Euler–Rayleigh sums for a confined well on the half-line

A particle on the half-line is kept in 0 < x < 1, with ψ(0) = 0 and ∂ψ/∂n = −4ψ at x = 1. It has H = p² − λv, with ħ = 1 and v = (1 − x)²/x. Enclose the coupling λ₁ above which it has a negative level. Also bound the next such coupling λ₂ with the same symmetry.

Bounds are rounded outwards (lower ones down, upper ones up). Gaps and percentages come from the rounded numbers as printed.

Writing ψ = xf(x) makes f a radial function in 3 dimensions, with ∇²f = f″ + 2f′/x and weight x². The wall sets f′(1) = −5f(1). The regular solution of −∇²f = λvf is Σ(−λ)ᵏfₖ, with f₀ = 1, and each xⁿ in vfₖ puts xⁿ⁺²/((n + 2)(n + 3)) into fₖ₊₁. With cₖ = fₖ(1) + fₖ′(1)/5, Σ(−λ)ᵏcₖ is entire of order ½ and equals Π(1 − λ/λⱼ). Newton's identities give sₖ = Σλⱼ⁻ᵏ, and sₖ^(−1/k) < λ₁ < sₖ₋₁/sₖ.

Order 1:
  f₁ = x/2 − x²/3 + x³/12
  c₁ = 3/5 − 7/15 + 2/15 = 4/15
  s₁ = c₁ = 4/15
so λ₁ ≥ 3.75.

Order 2:
  f₂ = x²/12 − x³/9 + x⁴/16 − x⁵/60 + x⁶/504
  c₂ = 7/60 − 8/45 + 9/80 − 1/30 + 11/2520 = 113/5040
  s₂ = c₁s₁ − 2c₂ = 16/225 − 113/2520 = 331/12600
so λ₁ ≥ 6.16 and λ₁ ≤ 10.16.

Order 3:
  f₃ = x³/144 − x⁴/72 + 53x⁵/4320 − 13x⁶/2160 + 493x⁷/282240 − 13x⁸/45360 + x⁹/45360
  c₃ = 1/90 − 1/40 + 53/2160 − 143/10800 + 493/117600 − 169/226800 + 1/16200 = 2909/3175200
  s₃ = c₁s₂ − c₂s₁ + 3c₃ = 331/47250 − 113/18900 + 2909/1058400 = 6659/1764000
so λ₁ ≥ 6.422 and λ₁ ≤ 6.96.

So 6.422 ≤ λ₁ ≤ 6.960, a gap of 8.3% of λ₁ itself. Numerically (uncertified) λ₁ ≈ 6.4709. On the same scale the lower bounds 3.750, 6.160 and 6.422 miss it by 42%, 4.8% and 0.76%, and the upper bounds 10.160 and 6.960 by 57% and 7.6%.

Removing the first term from s₂, which works best, gives λ₂ ≥ (331/12600 − 1/6.96²)^(−1/2) ≥ 13.3, against about 23.7 (uncertified).